Sum-rule bounds on the frontier π polarizability of salicylaldehyde

Salicylaldehyde, C₇H₆O₂, has the SMILES O=Cc1ccccc1O, whose order numbers its heavy atoms. It is held planar, with these (y, z) in Å: O1 (0.17, 3.03), C2 (0.90, 2.03), C3 (0.41, 0.66), C4 (1.32, −0.42), C5 (0.86, −1.73), C6 (−0.52, −1.97), C7 (−1.44, −0.93), C8 (−0.99, 0.40), O9 (−1.89, 1.39), H on O9 (−1.39, 2.25). The other hydrogens lie on the outer bisectors, with C–H = 1.09 Å. Ĥ is the Coulomb Hamiltonian of 8 of its 10 valence π electrons (56 electrons in all are frozen) in 8 orbitals: π₂² π₃² π₄² π₅² of Hartree–Fock (RHF) in 6-31G, and the 4 virtual π combinations closest to the STO-3G space. Its rounded integrals define a finite-basis problem, not the continuum one. Energies are in Eh, with totals counted from E(RHF) = −418.124 Eh. The Fock levels are π₂ −0.548 (43% on O1), π₃ −0.492 (22% on C5), π₄ −0.367 (27% on C3), π₅ −0.329 (30% on C5), π₆ 0.124 (29% on C2), π₇ 0.218 (27% on C8), π₈ 0.275 (30% on C2) and π₉ 0.444. Percentages are uncertified weights of orbitals on atoms and, below, of vectors in excitations i → a of the RHF determinant (only the largest are listed).

ψ is the lowest of 1764 ¹A′ states (in Cs). An excited state n, at ω above it, has strength s = |⟨n|Z|ψ⟩|², where Z sums the electrons' coordinates. Bound α_zz = 2Σs/ω, and likewise α_yy, in atomic units, from the sums m_k = Σsωᵏ, which are expectation values in ψ, and a sharp floor under ω. Bounds are rounded outwards. Widths are taken from the printed bounds; other table entries, intermediate steps and diagnostics use unrounded values.

Z takes ψ into 1763 excited ¹A′ states, as 45% π₄ → π₆, 29% π₅ → π₇ and 6.0% π₂ → π₆. The lowest (54% π₅ → π₆) has ω ≥ Δ = 0.222. Both ψ and Δ come from an untimed diagonalization, and are then verified. The sums are m₀ = 7.84972, m₁ = 3.03480, m₂ = 1.26703 and m₃ = 0.604559. Putting every ω at Δ gives Unsöld's α_zz ≤ 2m₀/Δ = 15.699/0.222 ≈ 70.8. The mean is a₁ = m₁/m₀ = 0.38661, so by convexity α_zz ≥ 15.699/0.38661 ≈ 40.6. With the variance b₁² = m₂/m₀ − a₁² ≈ 0.01194, the worst case is a 2×2 matrix with elements a₁, b₁ and a* that has one level at Δ. That needs a* = 0.222 + 0.01194/(0.38661 − 0.222) ≈ 0.2945, so α_zz ≤ 15.699/(0.38661 − 0.01194/0.2945) ≈ 45.4. From m₃ the true element is a₂ ≈ 0.8370, and 15.699/(0.38661 − 0.01194/0.8370) ≈ 42.16 is a lower bound again. In general the sums through m_2k fix k Lanczos steps, and α_zz = 2m₀/(a₁ − b₁²/(a₂ − b₂²/…)). As the derivatives of 1/ω alternate in sign, this is too low when cut off after a_k (Gauss), and too high when closed by the a* that puts a pole at Δ (Radau):
k | a_k | b_k | a* | α_zz ≥ | ≤ | width/middle
1 | 0.3866 | 0.1093 | 0.2945 | 40.6 | 45.4 | 11%
2 | 0.8370 | 0.3437 | 0.4397 | 42.16 | 42.95 | 1.9%
3 | 0.9490 | 0.4925 | 0.6983 | 42.44 | 42.67 | 0.54%
4 | 1.374 | 0.5665 | 0.6970 | 42.528 | 42.589 | 0.14%
5 | 1.517 | 0.7077 | 0.8329 | 42.547 | 42.568 | 0.049%
6 | 1.727 | 0.8305 | 0.9932 | 42.5539 | 42.5609 | 0.016%

The 6 steps take 22 ms. At k = 2, Gauss puts the rounded strengths 7.456 at 0.361 and 0.394 at 0.862, and Radau 0.880 at 0.222, 6.811 at 0.392 and 0.159 at 1.049. The uncertified spectrum's main lines are 1.87 at 0.301 (55% π₄ → π₆), 2.45 at 0.368 (50% π₅ → π₇) and 1.46 at 0.391 (13% π₂ → π₆). Radau's pole at Δ gives 18% of its bound, but the real level only 1.4% of α_zz. The upper side has 49% of the unrounded slack. The oscillator strengths sum to 2m₁ = 6.07, against 8 active electrons.

Y takes ψ into 1763 excited ¹A′ states, as 29% π₄ → π₇, 28% π₅ → π₆ and 16% π₅ → π₈. The lowest (54% π₅ → π₆) has ω ≥ Δ = 0.222. Here m₀ = 5.578, so α_yy ≤ 11.16/0.222 ≈ 50.3, and then:
k | a_k | b_k | a* | α_yy ≥ | ≤ | width/middle
1 | 0.4354 | 0.1268 | 0.2973 | 25.6 | 29.3 | 13%
2 | 0.7203 | 0.3932 | 0.5874 | 27.00 | 27.88 | 3.2%
3 | 0.9746 | 0.4780 | 0.8120 | 27.42 | 27.68 | 0.94%
4 | 1.367 | 0.5911 | 0.8522 | 27.542 | 27.619 | 0.28%

By each table's last row, the difference α_zz − α_yy lies in [14.9349, 15.0189], and its sign is settled at k = 1. At a frequency ν < 0.222, 2/ω becomes 1/(ω − ν) + 1/(ω + ν). At k = 6, the ν² coefficient of α_zz lies in [342.7, 344.6], and α_zz(ν) in:
ν | k = 1 | k = 2 | k = 6
0.067 | [41.8, 48.1] | [43.6, 44.8] | [44.156, 44.175]
0.13 | [45.7, 58.8] | [48.3, 51.4] | [49.37, 49.50]
0.2 | [55.4, 144.2] | [60.4, 89.3] | [64.2, 67.6]